The ground-state spin of Ni₁₄ as a 14-site fragment of the face-centred cubic lattice

All 14 sites are Ni²⁺ (s = 1). H = Σ J Sᵢ·Sⱼ over 31 bonds (model values, cm⁻¹):
J = 10 on the path 1–2–…–14, 1–3, 1–4, 2–4, 3–5, 3–6, 4–6, 5–7, 5–8, 6–8, 7–9, 7–10, 8–10, 9–11, 9–12, 10–12, 11–13, 11–14, 12–14
Without diagonalizing, which total spin from 0 to 14 has the least energy E(S)? M is the total Sᶻ.

Bounds are rounded outwards (lower ones down, upper ones up). Differences and the percentage come from the printed bounds.

Lieb–Mattis fails on the loop 1–2–3–1, with its 3 antiferromagnetic bonds. A best collinear state turns 3, 4, 7, 8, 11, 12 down and frustrates 1–2, 3–4, 5–6, 7–8, 9–10, 11–12, 13–14, for an energy −310 + 2×70 = −170 and |M| = 2.

S(A) sums the spins on the sites A, and a ⊗ b → c gives the sizes of two spins and of their sum. In a coupled state Sᵢ acts as gᵢS(A) (projection theorem), with g = 1 at first. Joining A to B adds the energy K times the product S(A)·S(B), where K = Σ J gᵢgⱼ over the bonds between them:
  Align S(1,2,5,6) to 4: g = 1/4, inner bonds 2×10×1 = 20.
  Align S(3,4) to 2: g = 1/2, inner bonds 10×1 = 10.
  Align S(7,8) to 2: g = 1/2, inner bonds 10×1 = 10.
  Align S(9,10,13,14) to 4: g = 1/4, inner bonds 2×10×1 = 20.
  Align S(11,12) to 2: g = 1/2, inner bonds 10×1 = 10.
  S(9,10,13,14) with S(11,12), 4 ⊗ 2 → 2: product (6 − 20 − 6)/2 = −10, K = 8×10×(1/4)×(1/2) = 10, energy −100; g scales by (20 − 10)/6 = 5/3 and −2/3.
  S(1,2,5,6) with S(3,4), 4 ⊗ 2 → 2: product (6 − 20 − 6)/2 = −10, K = 8×10×(1/4)×(1/2) = 10, energy −100; g scales by (20 − 10)/6 = 5/3 and −2/3.
  S(1…6) with S(9…14), 2 ⊗ 2 → 4: product (20 − 6 − 6)/2 = 4, K = 0, energy 0; g scales by 1/2 and 1/2.
  S(1…6,9…14) with S(7,8), 4 ⊗ 2 → 2: product (6 − 20 − 6)/2 = −10, K = 8×10×(5/24)×(1/2) = 25/3, energy −250/3.
So min E ≤ 2×20 + 3×10 − 2×100 − 250/3 = −640/3, with S = 2. A matrix-product state certifies E(2) ≤ −221.54. Any sector with a lower bound above that is out.

Split H − 28M into solvable pieces, whose minima add up to a lower bound. M′ is a piece's own M:
  −S₁·S₂ is least at 1 ⊗ 1 → 2: −1; likewise S₁₃·S₁₄
  −S₃·S₄ is least at 1 ⊗ 1 → 2: −1; likewise S₁₁·S₁₂
  −3 S₅·S₆ is least at 1 ⊗ 1 → 2: 3×(−1) = −3; likewise S₉·S₁₀
  2 S(1,2,3)² − 8M′ is least at spin 1: 2×2 − 8×1 = −4; likewise S(1,2,4)², S(11,13,14)² and S(12,13,14)²
  1.5 S(1,2,3,4)² − 6M′ is least at spin 1: 1.5×2 − 6×1 = −3; likewise S(11,12,13,14)²
  4 S(3,4,5,6)² − 8M′ is least at spin 0: 4×0 − 8×0 = 0; likewise S(9,10,11,12)²
  2.5 S(5,6,7,8)² − 8M′ is least at spin 1: 2.5×2 − 8×1 = −3; likewise S(7,8,9,10)²
  1.5 S(3,4)·S(1,2,5) − 3M′ is least at 2 ⊗ 3 → 1: 1.5×(−8) − 3×1 = −15; likewise S(3,4)·S(1,2,6), S(11,12)·S(9,13,14) and S(11,12)·S(10,13,14)
  0.5 S(5,6)·S(3,4,7,8) is least at 2 ⊗ 4 → 2: 0.5×(−10) = −5; likewise S(9,10)·S(7,8,11,12)
  1.5 S(7,8)·S(5,6,9) − 3M′ is least at 2 ⊗ 3 → 1: 1.5×(−8) − 3×1 = −15; likewise S(7,8)·S(5,6,10), S(7,8)·S(5,9,10) and S(7,8)·S(6,9,10)
Bonds in several pieces get their full J: 2×4 + 3 − 1 = 10 on 1–2; 4 + 3 + 2×1.5 = 10 on 1–3; 8 + 3 − 1 = 10 on 3–4; 8 + 1.5 + 0.5 = 10 on 3–5; 8 + 5 − 3 = 10 on 5–6; 5 + 3×1.5 + 0.5 = 10 on 5–7; 2×5 = 10 on 7–8 (and bonds equivalent by symmetry). The pieces' fields total 2×8 + 6 + 2×3 = 28 on 1, 2, 3, 4, 11, 12, 13, 14; 2×8 + 4×3 = 28 on 5…10. Subtract the squares' s(s+1) terms, 176. The sum is −2×1 − 2×1 − 2×3 − 4×4 − 2×3 − 2×3 − 4×15 − 2×5 − 4×15 − 176 = −344, so at M = S, E(S) ≥ −344 + 28S. That reaches −221.54 at S ≈ 4.37, and excludes S ≥ 5.

A moment bound minimizes ⟨H⟩ requiring only ⟨O†O⟩ ≥ 0 for spin polynomials O of a given degree (at degree 3, scalars and vectors on connected sites), and that S² acts as S(S+1) in the moments used. Optimality adds two facts about a sector's lowest state: ⟨[H, Sᵢ·Sⱼ×Sₖ]⟩ = 0, and ⟨[O, [H, O]]⟩ ≥ 0 for O = Σ c Sᵢ·Sⱼ. Certified bounds on E(S) (costs are for S = 2), with a dash where one wasn't run:
S | multiplets | degree 1 (16 moments, <0.1 s) ≥ | degree 2 (317, 0.3 s) ≥ | + optimality (317, 0.7 s) ≥ | + degree 3 (1046, 4 s) ≥ | trial ≤
0 | 30,537 | −320.01 | −221.43 | – | – | −220.47
1 | 83,097 | −335.01 | −224.80 | −224.49 | −221.59 | −220.55
2 | 113,841 | −339.65 | −222.55 | −222.30 | −221.67 | −221.54
3 | 118,482 | −331.08 | −209.02 | −208.49 | −207.08 | −206.50
4 | 102,102 | −313.08 | −189.76 | – | – | –
The spins not listed are already excluded.

Degree 1 removes none; degree 2 removes S = 0, 3 and 4; optimality removes none; degree 3 removes none. E(2) is enclosed to 0.13 cm⁻¹ (0.059% of 221.54). The bounds don't decide between S = 1 and 2. The trial energy for S = 1 is 0.99 cm⁻¹ above that for 2, and E(1) is enclosed to 1.04.

Uncertified mean ⟨Sᶻᵢ⟩ at M = S = 2 in the last relaxation (trial state in brackets): 0.74 (0.74) on {1,2,13,14}, −0.60 (−0.60) on {3,4,11,12}, 0.66 (0.66) on {5,6,9,10}, −0.61 (−0.61) on {7,8}. Over all sites they add up to M, apart from rounding.